Two equal rooms joined by two doors

The hard box 0 < x < 14, 0 < y < 12 has a thin hard wall at x = 7, open for 0 < y < 3 and 5 < y < 6. Bound the lowest levels of the continuum −∇².

Bounds, including those on the lowest level's shift, are rounded outwards (lower ones down, upper ones up). Gaps and the shift come from the printed numbers.

Without the wall, the first levels are 85π²/7056 = 0.1189 and 193π²/7056 = 0.2699594. With the doors shut, the first is 193π²/7056 = 0.2699594. At energy E, the mode sin qy with q = mπ/12 has κ = √(q² − E), and with unit value at the wall and zero at both ends, its slope drops there by D = 2κ coth 7κ.

Weinstein's method lowers the levels by relaxing ψ = 0 on the wall to the single condition ∫gψ dy = 0. Take g = 8 on (3, 3.25), 4 on (3.25, 4.75), 9 on (4.75, 5), 12 on (6, 6.25) and 2 on (6.25, 12), so that G = ∫g sin qy dy = [8 cos(3q) − 4 cos(13q/4) + 5 cos(19q/4) − 9 cos(5q) + 12 cos(6q) − 10 cos(25q/4) − 2 cos(12q)]/q. At E = 0.253:

m | κ | D | G | G²/D ≤
1 | 0.42949i | −6.316 | 18.913 | −56.63
2 | 0.1454 | 0.3782 | 0.504 | 0.68
3 | 0.6032 | 1.207 | −0.096 | 0.01
4 | 0.9185 | 1.837 | −6.686 | 24.34
5 | 1.2085 | 2.417 | −1.816 | 1.37
6 | 1.488 | 2.976 | −2.787 | 2.62
7 | 1.762 | 3.524 | 2.390 | 1.63
8 | 2.033 | 4.066 | 2.887 | 2.05
9 | 2.302 | 4.604 | 2.989 | 1.95
10 | 2.569 | 5.138 | −2.471 | 1.19

The later terms add at most 19.25, for a total of at most −1.54. A negative total means that the constraint removes the one level below E, so λ₁ ≥ 0.253. From above, let ψ solve −∇²ψ = Eψ in each room. Across the doors it is piecewise linear, with 0 at the ends and 6 at 1.5, 6 at 2.5 and 5 at 5.5. Its transform is F = [4 sin(3q/2) + 12 sin(5q/2) − 12 sin(3q) − 10 sin(5q) + 20 sin(11q/2) − 10 sin(6q)]/q². At E = 0.262:

m | κ | D | F | F²D ≤
1 | 0.439842i | −14.012 | 7.5903 | −807.2
2 | 0.11025 | 0.3403 | 9.469 | 30.6
3 | 0.5957 | 1.192 | 7.928 | 75.0
4 | 0.9136 | 1.827 | 7.897 | 114.0
5 | 1.205 | 2.410 | 8.108 | 158.5
6 | 1.485 | 2.970 | 4.250 | 53.7
7 | 1.7597 | 3.519 | −1.979 | 13.8
8 | 2.031 | 4.062 | −4.343 | 76.7
9 | 2.300 | 4.600 | −1.780 | 14.6
10 | 2.5675 | 5.135 | 0.379 | 0.8

The later terms add at most 262.2, for a total of at most −7.3. This has the sign of ∫|∇ψ|² − Eψ², so λ₁ ≤ 0.262. With several functions of each kind the sums become matrices, whose negative eigenvalues count the levels. The first row below starts afresh, with a constant g on each piece of wall and a single hat function in each door, and later rows subdivide these, most finely near the wall's tips. Levels that the first row already fixes to within 0.05% are left out.

functions g, ψ | λ₁ | λ₃ | λ₅ | λ₁'s gap/shift | time
2, 2 | 0.247 to 0.264 | 0.447 to 0.463 | 0.660 to 0.783 | 175% | 0.2 s
10, 6 | 0.2590 to 0.2611 | 0.4536 to 0.4573 | 0.7599 to 0.7689 | 22% | 0.2 s
18, 14 | 0.26000 to 0.26044 | 0.4559 to 0.4565 | 0.7644 to 0.7662 | 4.5% | 0.3 s
36, 32 | 0.260219 to 0.260260 | 0.4562 to 0.4563 | 0.7653 to 0.7655 | 0.42% | 0.5 s

The shift of λ₁ from the shut room is 0.009699 to 0.009741, and the table divides by the first. This shift is also the splitting from the lowest odd state, since that ignores the doors.